A moment bootstrap for the Kondo lattice model on a two-dimensional net with 12-rings and three sites per cell at n = 1

Spin-½ electrons move on an infinite two-dimensional lattice with sites A, B and C in each cell. Each site i also has a localized spin ½, labelled i′. Each cell's bonds, with the far end's cell offset in brackets, are of two types:
  α: A–B, A–C
  β: B–B(0,1), C–C(1,1)
Coordination numbers are 2 for A, and 3 for B and C.

  H = −Σ_bonds t T_ij + Σ_sites J_K S_i·S_i′,

with T_ij = Σ_σ (c†_iσ c_jσ + h.c.), q_i = n_i − 1 and S_i the spin at i. Here t = 1 and J_K = 6. There is n = 1 electron per site, and e is the ground-state energy per site. Which families of operators raise the lower bound on e most?

Bounds on e are rounded outwards (lower ones down, upper ones up). Gaps and percentages come from the rounded bounds.

For any operators O_a, the matrix ⟨O_a† O_b⟩ is positive semidefinite. The expectation values (moments) of a ground state averaged over the symmetries of H, particle–hole included, obey this. So the least energy of all symmetric moments that do, and that have the given density, is a lower bound, which a sum of squares certifies. Sites are named by position, so B10 is site B of cell (1,0). The equations of motion
  [c↑(A00), H] = −[c↑(B00) + c↑(C00)] + 3(S(A00′)·σ c(A00))↑,
  [c↑(B01), H] = −[c↑(B00) + c↑(A01) + c↑(B02)] + 3(S(B01′)·σ c(B01))↑
suggest which O to try, with σ the Pauli matrices.

Positive density matrices on single bonds, kept throughout, give e ≥ −4.93317. At that optimum the amplitudes g = ⟨c†_i↑ c_j↑⟩ around the unprimed orbital of site B have Σg² = 3 × 0.174² ≈ 0.091, within Pauli's limit ⟨n↑⟩(1 − ⟨n↑⟩) = 0.500 × 0.500 ≈ 0.250. Operators are taken from windows: those of radius 0 to 3, counted in bonds, around the site B00 hold 1, 4, 9 and 17 sites. Taking as O every c_i and c†_i in the largest window gains nothing at this precision. That optimum has Σg² = 3 × 0.174² ≈ 0.091. The orbital is empty, spin up, spin down or doubly occupied with probabilities 0.047, 0.453, 0.453 and 0.047, for which Cauchy–Schwarz allows 0.453(√0.047 + √0.047)² ≈ 0.085, so no state has these moments. Adding b_iσ = (2n_i,−σ − 1)c_iσ and S_i′ c_i gives −4.69494. With windows of radius 0, 1, 2 and 3 this bound is −4.93317, −4.71806, −4.69502 and −4.69494.

Upper bounds come from trial states. Uncorrelated sites, filled at random so as to minimize just the on-site terms, have energy −4.5. A Fermi sea among frozen local spins (hardly any net spin) gives e ≤ −2.16092. Separate strips holding 5/6 of the bonds, in matrix-product states of bond dimension 120, give e ≤ −4.62484. A gap is the distance from a lower bound to −4.62484, relative to the energy −4.5 + 4.62484 = 0.12484 gained over the uncorrelated sites.

Each round now tries every remaining family and keeps the best. One-site operators fill the window of radius 3, and the others that of radius 2, which has 8 bonds. Here a pair i, j is a bond; a triple i, j, k is any three connected sites; l is two bonds from i. Adjoints and all spin components are included, and an index may be primed. A ground state also has ⟨[H, O]⟩ = 0, which is tried for number-conserving O of low degree whose equation needs no new moments. Trials above a size limit were skipped. Each entry is the rise of the rounded lower bound, in percent of the distance 0.07010 from −4.69494 to the upper bound, and 0 stands for anything under 0.05.
family | new moments at first | round 1 | round 2 | round 3
{n_i, n_i², S_i S_i′, S_i, c†_i c_j} | 437 | 6.3 | 0.2 | not tried
{c_i c_i, c_i c_j} | 54 | 6.3 | 0 | 0.1
q_i c_j | 112 | 5.1 | 0.5 | not tried
S_i c_j | 392 | 61.1 | kept | kept
c†_i c_j c_j | 111 | 4.9 | 0.4 | not tried
q_i q_j | 15 | 0 | 0 | 0
{c†_i b_j, b†_i b_j} | 186 | 0 | 0 | 0
c†_i c_j c_k | 537 | 0 | 1.5 | kept
c_i c_l | 43 | 0 | 0 | 0
S_i S_l | 622 | 0 | 0.2 | not tried
⟨[H, O]⟩ = 0 | 0 | 0 | 0 | 0.2
Once S_i c_j is in, the gain from c†_i c_j c_k grows from 0% to 1.5%. Most of what {c_i c_i, c_i c_j} offered in round 1 is also supplied by S_i c_j. Most of what {n_i, n_i², S_i S_i′, S_i, c†_i c_j} offered in round 1 is also supplied by S_i c_j.

In the ladder each row adds to those above it. The last columns are some uncertified means at one optimum. Sums and limits use their unrounded values.
added | moments | largest matrix | seconds for this solve alone | lower bound | gap | S_i·S_i′ on A | S_i·S_i′ on B and C | T_ij on α | T_ij on β | Σg² | its Cauchy–Schwarz limit
bonds only | 56 | 10 | <0.1 | −4.93317 | 247% | −0.667 | −0.667 | 0.698 | 0.698 | 0.091 | 0.085
c_i | 68 | 17 | <0.1 | −4.93317 | 247% | −0.667 | −0.667 | 0.698 | 0.698 | 0.091 | 0.085
{b_i, S_i′ c_i} | 177 | 51 | 0.1 | −4.69494 | 56% | −0.726 | −0.714 | 0.290 | 0.288 | 0.016 | 0.030
S_i c_j | 569 | 83 | 0.5 | −4.65210 | 22% | −0.730 | −0.720 | 0.234 | 0.234 | 0.010 | 0.036
c†_i c_j c_k | 1404 | 143 | 4 | −4.65106 | 21% | −0.730 | −0.721 | 0.231 | 0.232 | 0.010 | 0.036
⟨[H, O]⟩ = 0 | 1404 | 143 | 4 | −4.65089 | 21% | −0.730 | −0.721 | 0.231 | 0.231 | 0.010 | 0.036

From the bound −4.65089 after round 3, leaving out {b_i, S_i′ c_i} costs 0.12514; S_i c_j costs 0.04225; c_i costs 0.00557; c†_i c_j c_k costs 0.00118; ⟨[H, O]⟩ = 0 costs 0.00017.

The gap 0.02605 of the best bound splits among the terms of H by the difference of their uncertified means:
term | coefficient per site | mean in the bound | in the best trial state | part of the gap
S_i·S_i′ on A | 2 | −0.7304 | −0.7309 | −0.001
S_i·S_i′ on B and C | 4 | −0.7205 | −0.7277 | −0.029
T_ij on α bonds | −2/3 | 0.2307 | 0.2272 | 0.002
T_ij on β bonds | −2/3 | 0.2314 | 0.1511 | 0.054

Result: −4.65089 ≤ e ≤ −4.62484, a gap of 21%.